Band gap of a local-pseudopotential model of compressed InAs in the zincblende structure

The lattice is face-centred cubic (F4̄3m), with a = 5.86 Å. In conventional axes, a primitive cell has In at (0, 0, 0), and As at (1/4, 1/4, 1/4). Reciprocal vectors G = (h, j, l) have integer entries that are all even or all odd, and a position τ has phase G·τ = 2π(hτ₁ + jτ₂ + lτ₃).

In eV, an electron has H = 4.38 |k + G|² + V, where |G|² = h² + j² + l², with no spin–orbit coupling and no cutoff on G. V(G) is the mean of w exp(−iG·τ) over the two atoms' positions τ. The model's form factors w vanish except at these G and their images under symmetry:

G | G² | w of In | w of As
(1, 1, 1) | 3 | −1.99 | −4.23
(2, 0, 0) | 4 | −1.49 | −2.93
(2, 2, 0) | 8 | 0.71 | −0.36
(3, 1, 1) | 11 | 1.14 | 0.34

The lowest four bands Eₙ(k) are filled. Bound the gap Δ = min E₅(k) − max E₄(k) over the whole zone.

Bounds on V, |k| and the bands are rounded outwards (lower ones down, upper ones up), and scaled squared distances up. Unless stated otherwise, percentages and bounds on Δ come from the printed numbers.

Each species' structure factor gives the Fourier coefficients:

G | count | Σ exp(−iG·τ), In | Σ exp(−iG·τ), As | V(G)
(1, 1, 1) | 8 | 1 | i | −0.995 − 2.115i
(2, 0, 0) | 6 | 1 | −1 | 0.72
(2, 2, 0) | 12 | 1 | 1 | 0.175
(3, 1, 1) | 24 | 1 | −i | 0.57 − 0.17i

With their counts, the sizes add up to about 39.4, and subdividing the cell proves V ≥ −17.2. Symmetry and time reversal leave 1/48 of the zone, a polyhedron with corners Γ = (0, 0, 0), L = (1/2, 1/2, 1/2), X = (1, 0, 0), U = (1, 1/4, 1/4), K = (3/4, 3/4, 0) and W = (1, 1/2, 0). There |k| ≤ 1.119, so beyond a cutoff H ≥ d(G) = 4.38(|G| − 1.119)² − 17.2. Once every d exceeds 14, the Ritz matrix minus Σ V|G⟩⟨G|V/(d − 14) over omitted waves (Schur) is a lower matrix, whose levels below 14 eV are lower bounds. Where a coarse search puts the edges, the two matrices give:

waves | next G² | least d | E₄ at Γ | E₅ at Γ
27 | 11 | 4 | ≤ 8.12, no lower bound | ≤ 9.22, no lower bound
59 | 16 | 19 | [7.34, 7.70] | [8.40, 8.77]
137 | 27 | 56 | [7.627, 7.641] | [8.7168, 8.7260]
283 | 43 | 112 | [7.63520, 7.63532] | [8.722217, 8.722301]

With 283 waves, the main points of the zone have these levels.

k | levels for V = 0 | lower bands, roughly | E₄ | E₅
Γ | 0, 13.14 (×8) | −4.0, 7.6, 7.6 | [7.63, 7.64] | [8.72, 8.73]
L | 3.29 (×2), 12.05 (×6) | −2.9, 2.5, 6.9 | [6.86, 6.87] | [9.46, 9.47]
X | 4.38 (×2), 8.76 (×4) | −2.4, 2.4, 5.7 | [5.69, 5.70] | [9.70, 9.71]
W | 5.48 (×4), 14.24 (×4) | −2.4, 2.6, 4.9 | [5.22, 5.23] | [12.60, 12.61]
U | 4.93 (×3), 9.31 (×2) | −2.5, 2.6, 4.7 | [6.02, 6.03] | [10.30, 10.31]

In between, H(k) − 4.38|k|² is affine in k. So on a tetrahedron, the top Ritz value in the centre's four valence states is convex, and its corner values bound E₄ from above. For E₅, add to the lower matrix a large multiple of the projector on the centre's four lowest states. That has rank four, so the least eigenvalue μ is still at most E₅. For any point c, μ − 4.38|k − c|² is concave in k, so its least value at the corners bounds the whole cell. With rounded entries, twelve tetrahedra give E₅ ≥ 8.28:

corners (worst 6 cells) | μ there | c | 4.38 × squared distance to c | least difference
Γ, (1/2, 0, 0), (1/2, 1/8, 1/8), (1/2, 1/4, 0) | 8.28, 10.33, 10.68, 11.05 | Γ | 0, 1.10, 1.24, 1.37 | 8.28
Γ, (1/4, 1/4, 1/4), (1/2, 1/8, 1/8), (1/2, 1/4, 0) | 8.31, 9.45, 10.70, 11.11 | Γ | 0, 0.83, 1.24, 1.37 | 8.31
Γ, (1/4, 1/4, 1/4), (3/8, 3/8, 0), (1/2, 1/4, 0) | 8.31, 9.51, 10.97, 11.25 | Γ | 0, 0.83, 1.24, 1.37 | 8.31
(1/2, 1/4, 0), L, U, W | 11.14, 8.60, 9.85, 12.11 | (0.56, 0.47, 0.47) | 1.20, 0.03, 1.28, 1.82 | 8.57
(1/2, 1/4, 0), L, K, W | 11.08, 8.61, 9.92, 12.11 | (0.53, 0.53, 0.45) | 1.24, 0.02, 1.32, 1.86 | 8.59
(1/2, 1/8, 1/8), L, U, (1/2, 1/4, 0) | 10.68, 8.72, 9.94, 11.04 | (0.56, 0.47, 0.47) | 1.06, 0.03, 1.28, 1.20 | 8.66

Conversely, E₄ ≥ 7.63520 at Γ and E₅ ≤ 8.722301 there too, so Δ ≤ 1.087101. The slack is the distance to that, as a share of its size. Now bisect the worst cell repeatedly, each half keeping its parent's bound if that is better. Here the corner values and distances aren't rounded.

tetrahedra | max E₄ ≤ | min E₅ ≥ | Δ ≥ | slack | time
3 + 3 | 11.13 | 7.54 | −3.59 | 430% | 0.6 s
12 + 12 | 8.87 | 8.28 | −0.59 | 154% | 2.6 s
50 + 50 | 7.81 | 8.68 | 0.87 | 20% | 15 s
200 + 200 | 7.6402 | 8.7222 | 1.0820 | 0.47% | 59 s
600 + 200 | 7.63537 | 8.72221 | 1.08684 | 0.024% | 77 s

So 1.08684 ≤ Δ ≤ 1.087101 eV in this model. Before rounding, the cutoff's uncertainty in the two levels behind the upper bound makes up 79% of this interval. Discarding the cells whose bounds rule them out puts the maximum within 0.059 of Γ and the minimum within 0.0022 of Γ, up to symmetry. The direct gap at Γ is at most 8.722301 − 7.6352 = 1.087101, and so within 0.000261 of Δ.

Measured from E₄ at Γ, band 5 at three of these points depends on the form factors as follows.

w set to 0 at | Γ | L | X
no shell | [1.08, 1.10] | [1.82, 1.84] | [2.06, 2.08]
G² = 3 | [0.00, 0.01] | [−0.40, −0.39] | [−3.72, −3.71]
G² = 4 | [1.01, 1.02] | [0.99, 1.00] | [1.08, 1.09]
G² = 8 | [0.57, 0.58] | [1.59, 1.60] | [2.06, 2.07]
G² = 11 | [0.00, 0.01] | [0.43, 0.44] | [1.25, 1.26]